An acceptor in a cubic valence band

The Luttinger parameters are γ₁ = 1, γ₂ = 0.2 and γ₃ = 0.4. With spin-3/2 matrices J, in effective atomic units, H = 0.75p² − 0.2Σ_a p_a²J_a² − 0.4Σ_(a<b) p_ap_b(J_aJ_b + J_bJ_a) − 1/r. Enclose E, the lowest level with F_z = L_z + J_z ≡ 1/2 mod 4 and odd parity, in the 3D continuum.

Bounds, including intermediate ones, are rounded outwards (lower ones down, upper ones up). Gaps and percentages come from the printed numbers.

The bands' inverse masses are 0.6 and 1.4 along [001], and 0.2 and 1.8 along [111]. The kinetic energy is ½p·Gp for a 12×12 matrix G, whose symmetric choice has eigenvalues −0.3211 (×4), 1.121 (×4), 1.8 (×2) and 2.6 (×2). The momenta commute, so −0.07iε_abc J_c + 0.27iε_abc J_c³ can be added to G_ab for free, which makes them 0.1920 (×4), 0.2043 (×4), 1.39875 (×2) and 3.80875 (×2).

The kinetic energy is at least 0.0955p², and the sector's lowest Coulomb level has n = 2, so E ≥ −1/(2·0.191·2²) ≥ −0.6545. From above, the trial function r e^(−λr) with nℓ, m, spin = 2p, 1, −1/2 has ⟨H⟩ = 0.46λ² − 0.5λ, and λ = 0.54 gives E ≤ −0.1358.

To prove E ≥ ε, show that H − ε has no negative eigenvalue. For a share t of the kinetic energy, write H − ε = [t(p² + λ²)/2 − 1/r] + W. The bracket is diagonal in the Sturmians, which are Coulomb functions with the common exponent λ and ⟨1/r⟩ = 1. Its entries are tλn − 1, with n = radial nodes + ℓ + 1, so only the first few are negative. W is a sum of squares ‖Xψ‖². Projecting each Xψ on a few Sturmians can only lower it, and leaves a finite matrix (Bazley–Fox).

Now every square is projected on n ≤ N + 1 and ℓ ≤ max ℓ + 1. The upper bound is Rayleigh–Ritz's on n ≤ N, with its own λ, and both are checked in interval arithmetic.
N | max ℓ | functions | λ | t | lower | upper | gap/binding | seconds, given λ
2 | 1 | 3 | 2.2 | 0.18 | −0.451 | −0.26 | 0.51 | 0.09
3 | 2 | 6 | 2.1 | 0.19 | −0.441 | −0.26 | 0.49 | 0.08
4 | 3 | 16 | 2.1 | 0.17 | −0.386 | −0.354 | 0.086 | 0.1
6 | 5 | 47 | 2.1 | 0.17 | −0.3754 | −0.3693 | 0.016 | 0.1
8 | 6 | 89 | 2.1 | 0.16 | −0.3742 | −0.3704 | 0.010 | 0.1
11 | 7 | 212 | 2.5 | 0.11 | −0.37289 | −0.37234 | 0.0015 | 0.3
15 | 8 | 356 | 2 | 0.18 | −0.37278 | −0.37240 | 0.0010 | 0.6
19 | 9 | 690 | 3 | 0.082 | −0.372659 | −0.372604 | 1.5e-4 | 2
The binding energy obeys 0.372604 ≤ −E ≤ 0.372659, and relative gaps use its lower end. The earlier lower bound falls short of the best upper one by 76% (G's least eigenvalue).

At N = 11 and ε = −0.37289, W = ½p·(G − 0.11)p + 0.02914.

Keeping only the lowest angular momenta, at N = 11 and the same λ, with t searched afresh:
max ℓ | its weight in ψ at N = 19 (uncertified) | lower | upper
1 | 0.8956 | −0.452 | −0.26
3 | 0.0901 | −0.3823 | −0.358
5 | 0.0131 | −0.3741 | −0.3706

The best Ritz function's moments (uncertified), with the first trial's in brackets, are ⟨1/r⟩ ≈ 0.745 (0.270), ⟨r⟩ ≈ 1.73 (4.63), ⟨p²⟩ ≈ 2.54 (0.292), ⟨J_z⟩ ≈ 0.607 (−0.500) and ⟨J_z²⟩ ≈ 1.20 (0.250).

Other levels, bounded the same way:
sector | level | lower | upper | level − E ≥ | ≤
F_z ≡ 3/2 mod 4, even | 1 | −0.8980 | −0.8960 | −0.5254 | −0.5233
F_z ≡ 1/2 mod 4, even | 1 | −0.8980 | −0.8960 | −0.5254 | −0.5233
F_z ≡ 3/2 mod 4, odd | 1 | −0.37276 | −0.37240 | −0.00016 | 0.00026

Varying a factor on γ₂ and γ₃:
factor | binding at least | at most
0.3 | 0.15116 | 0.15117
0.6 | 0.19814 | 0.19816
0.9 | 0.30190 | 0.30198
1 | 0.37260 | 0.37266